Temple and Schur bounds for Mn₃Cu₂ as a trigonal bipyramid without equatorial bonds

Sites 1, 2 are Cu²⁺ (s = 1/2); sites 3, 4, 5 are Mn²⁺ (s = 5/2). H = Σ J Sᵢ·Sⱼ over 6 bonds (model values, cm⁻¹):
J = 40 on 1–4
J = 30 on 1–5, 2–4, 2–5
J = 6 on 3–4
J = 4 on 3–5
Bound E(S), the lowest energy of total spin S, and find the ground state's spin.

Bounds are rounded outwards (lower ones down, upper ones up), and the squared elements w and the terms of Schur's sum are rounded up. Errors and differences come from the printed numbers.

With S(…) summing spins, H is H₀ = 30 S(1,2)·S(4,5) + 4 S(1,2,4,5)·S₃ plus V = −4 S₁·S₃ + 10 S₁·S₄ − 4 S₂·S₃ + 2 S₃·S₄. If S(1,2), S(4,5) and S(1,2,4,5) have spins a, b and c, H₀ has Kambe's levels ε = −15 a(a+1) − 15 b(b+1) + 13 c(c+1) + 2 S(S+1) − 17.5. Piece by piece,
  2 S₄·S(1,3) ≥ −2×(5/2)×(3 + 1) = −20
  −4 S₁·S₃ ≥ −4×(1/2)×(5/2) = −5
  8 S₁·S₄ ≥ −8×(1/2)×(5/2 + 1) = −14
  −4 S₂·S₃ ≥ −4×(1/2)×(5/2) = −5
Pairs in several pieces get their full J: 8 + 2 = 10 on 1–4. So V ≥ −20 − 5 − 14 − 5 = −44.

By Weyl, a sector's nth level is at least its nth ε − 44; ρ is this bound for n = 2. Its first Kambe state has ⟨H⟩ = η ≥ E, where each bond of V adds J × projection factors × the dot product of the groups it joins. V's squared elements w to other states follow from 6j symbols, and only nonzero ones are listed. Temple gives E ≥ η − Σw/(ρ − η) if η < ρ. The Schur complement gives E ≥ L if L < ρ and Σ w/(ε − 44 − L) ≤ η − L.

S = 3/2, 16 multiplets: (a, b, c) = (1, 5, 4) at ε = −230, (1, 4, 3) at −184, (1, 3, 2) at −142, (1, 2, 1) at −104, …
  η = −230 − 4×(−1/10)×(−25/2) + 10×(1/2)×(1/2)×(−6) − 4×(−1/10)×(−25/2) + 2×(3/5)×(−25/2) = −270, and ρ = −228.
  To (1, 4, 3) at −184: w = 2²×275/192 < 5.73
  To (1, 4, 4) at −80: w = (4×10 − 5×2)²×11/576 < 17.19
  To (0, 4, 4) at −50: w = 10²×55/144 < 38.2
  Temple: E ≥ −270 − 61.12/42 ≥ −271.456.
  Schur: L = −270.469 works, as 5.73/42.469 + 17.19/146.469 + 38.2/176.469 ≤ 0.135 + 0.1174 + 0.2165 = 0.4689 ≤ 0.469.

S = 5/2, 21 multiplets: (a, b, c) = (1, 5, 4) at ε = −220, (1, 4, 3) at −174, (1, 3, 2) at −132, (1, 2, 1) at −94, …
  η = −220 − 4×(−1/10)×(−10) + 10×(1/2)×(1/2)×(−6) − 4×(−1/10)×(−10) + 2×(3/5)×(−10) = −255, and ρ = −218.
  To (1, 4, 3) at −174: w = 2²×275/81 < 13.59
  To (1, 5, 5) at −90: w = (−4 − 4 − 2)²×3/8 = 37.5
  To (1, 4, 4) at −70: w = (10 − 2)²×11/36 < 19.56
  To (0, 4, 4) at −40: w = 10²×55/144 < 38.2
  To (1, 4, 5) at 60: w = 2²×1/1296 < 0.003087
  Temple: E ≥ −255 − 108.853087/37 ≥ −257.942.
  Schur: L = −256.025 works, as 13.59/38.025 + 37.5/122.025 + 19.56/142.025 + 38.2/172.025 + 0.003087/272.025 ≤ 0.3574 + 0.3074 + 0.1378 + 0.2221 + 0.0001 = 1.0248 ≤ 1.025.

Diagonalization certifies −270.38273 ≤ E(3/2) ≤ −270.38272. Errors from that upper end, relative to η − E ≈ −270 + 270.38272 = 0.38272, with Schur and Ritz keeping the lowest Kambe states exactly:
  Weyl: ≥ −274 (945%)
  Temple: ≥ −271.456 (280%)
  1 state: ≥ −270.469 (23%), ≤ −270 (100%)
  2 states: ≥ −270.455 (19%), ≤ −270.105 (73%)
  3 states: ≥ −270.455 (19%), ≤ −270.105 (73%)
  5 states: ≥ −270.413 (7.9%), ≤ −270.213 (44%)
  9 states: ≥ −270.38292 (0.052%), ≤ −270.38173 (0.26%)
  15 states: ≥ −270.38274 (<0.01%), ≤ −270.38271 (<0.01%)
Second-order perturbation theory, −270 − 5.73/46 − 17.19/150 − 38.2/180 ≈ −270.451, is too low by 18% of η − E.

For other spins Weyl gives E(7/2) ≥ −250 from (1, 5, 4), E(1/2) ≥ −234 from (1, 4, 3), E(9/2) ≥ −232 from (1, 5, 4), and no less for the rest. So S = 3/2 is lowest, by between −256.025 + 270.38272 = 14.35772 and −255 + 270.38273 = 15.38273 cm⁻¹.